A two-dimensional donor in a magnetic field, with a flux line: moment bounds

In effective atomic units H = ½(p + A)² − 1/r in the continuum plane, with A_φ = 0.25r + 0.25/r and no spin. Enclose E, the lowest level that goes as e^(imφ) with m = −3 and vanishes at the origin.

Bounds are rounded outwards (lower ones down, upper ones up). Gaps and percentages come from the printed numbers.

The radial potential is 3.78125/r² − 1/r − 0.6875 + 0.03125r². Without the charge, the lowest radial function is g = r^(11/4) exp(−0.125r²), at 0.25. Write E = 0.25 − b. Then b > 0, and dropping the r² term gives b ≤ 2663/2704.

The true radial function ψ is positive, so μⱼ = ∫rʲgψ dr are moments of a positive measure. Testing the equation against rʲg gives (b + 0.25j)μⱼ₊₁ = μⱼ + ½j(j + 11/2)μⱼ₋₁. From μ₀ = 1,
  μ₁ = 1/b
  μ₂ = (μ₁ + (13/4)μ₀)/(b + 0.25) = (4 + 13b)/[b(1 + 4b)]
  μ₃ = (μ₂ + (15/2)μ₁)/(b + 0.5) = (23 + 86b)/[b(1 + 4b)(1 + 2b)]
  μ₄ = (μ₃ + (51/4)μ₂)/(b + 0.75) = (296 + 1415b + 1326b²)/[b(1 + 4b)(1 + 2b)(3 + 4b)]
  μ₅ = (μ₄ + 19μ₃)/(b + 1) = (1607 + 8065b + 7862b²)/[b(1 + 4b)(1 + 2b)(3 + 4b)(1 + b)]
  μ₆ = (μ₅ + (105/4)μ₄)/(b + 1.25) = (37508 + 211915b + 319253b² + 139230b³)/[b(1 + 4b)(1 + 2b)(3 + 4b)(1 + b)(5 + 4b)]

So every Hankel determinant of the moments is positive. Each is cleared of positive factors here, and solved within the interval left so far.
  μ₀μ₂ − μ₁²: −1 + 13b² > 0, so b ≥ 0.27735.
  μ₁μ₃ − μ₂²: 7 + 42b − 33b² − 338b³ > 0, so b ≤ 0.37726.
  3×3, from μ₀ to μ₄: 16 + 58b − 674b² − 3117b³ + 3178b⁴ + 27460b⁵ + 25688b⁶ > 0, so b ≥ 0.30034.
  3×3, from μ₁ to μ₅: 5 + 8644b + 95182b² + 266081b³ − 493756b⁴ − 3603680b⁵ − 5737008b⁶ − 2901392b⁷ > 0, so b ≤ 0.30461.
  4×4, from μ₀ to μ₆: 5797 + 166080b + 1704553b² + 6540510b³ − 9245551b⁴ − 162654342b⁵ − 473500723b⁶ + 14756684b⁷ + 3123814652b⁸ + 7883793984b⁹ + 9186069936b¹⁰ + 5313966528b¹¹ + 1226242368b¹² > 0, so b ≥ 0.30209.

To illustrate, take b a little off the final result. At b = 0.3, μ₁ to μ₄ are 3.333333, 11.96970, 46.21212 and 189.3579, and the matrix from μ₀ has pivots 1.00, 0.859 and −0.34. At b = 0.305, μ₁ to μ₅ are 3.27869, 11.7634, 45.1597, 184.970 and 799.237, and the matrix from μ₁ has pivots 3.28, 2.95 and −0.96. So both are excluded.

Exact root isolation continues this, with abs(b) taken at the last upper bound:
last moment | degree in b | b ≥ | b ≤ | gap/abs(b) | seconds
μ₂ | 2 | 0.27 | 0.99 | 2.4 | <0.001
μ₃ | 3 | 0.277 | 0.378 | 0.33 | 0.001
μ₄ | 6 | 0.300 | 0.378 | 0.26 | 0.003
μ₅ | 7 | 0.3003 | 0.3047 | 0.015 | 0.003
μ₆ | 12 | 0.3020 | 0.3047 | 0.0089 | 0.006
μ₇ | 14 | 0.30209 | 0.30234 | 8.3e-4 | 0.007
μ₈ | 20 | 0.30221 | 0.30234 | 4.3e-4 | 0.02
μ₉ | 22 | 0.302210 | 0.302227 | 5.6e-5 | 0.02
μ₁₀ | 30 | 0.3022190 | 0.3022265 | 2.5e-5 | 0.04
μ₁₁ | 33 | 0.3022190 | 0.3022201 | 3.6e-6 | 0.07
μ₁₂ | 42 | 0.30221960 | 0.30222006 | 1.5e-6 | 0.1
μ₁₃ | 45 | 0.302219600 | 0.302219671 | 2.3e-7 | 0.2
So −0.052219671 ≤ E ≤ −0.052219600. First-order theory gives b ≈ √0.25·Γ(13/4)/Γ(15/4) ≈ 0.2882, which understates the binding by 4.6%.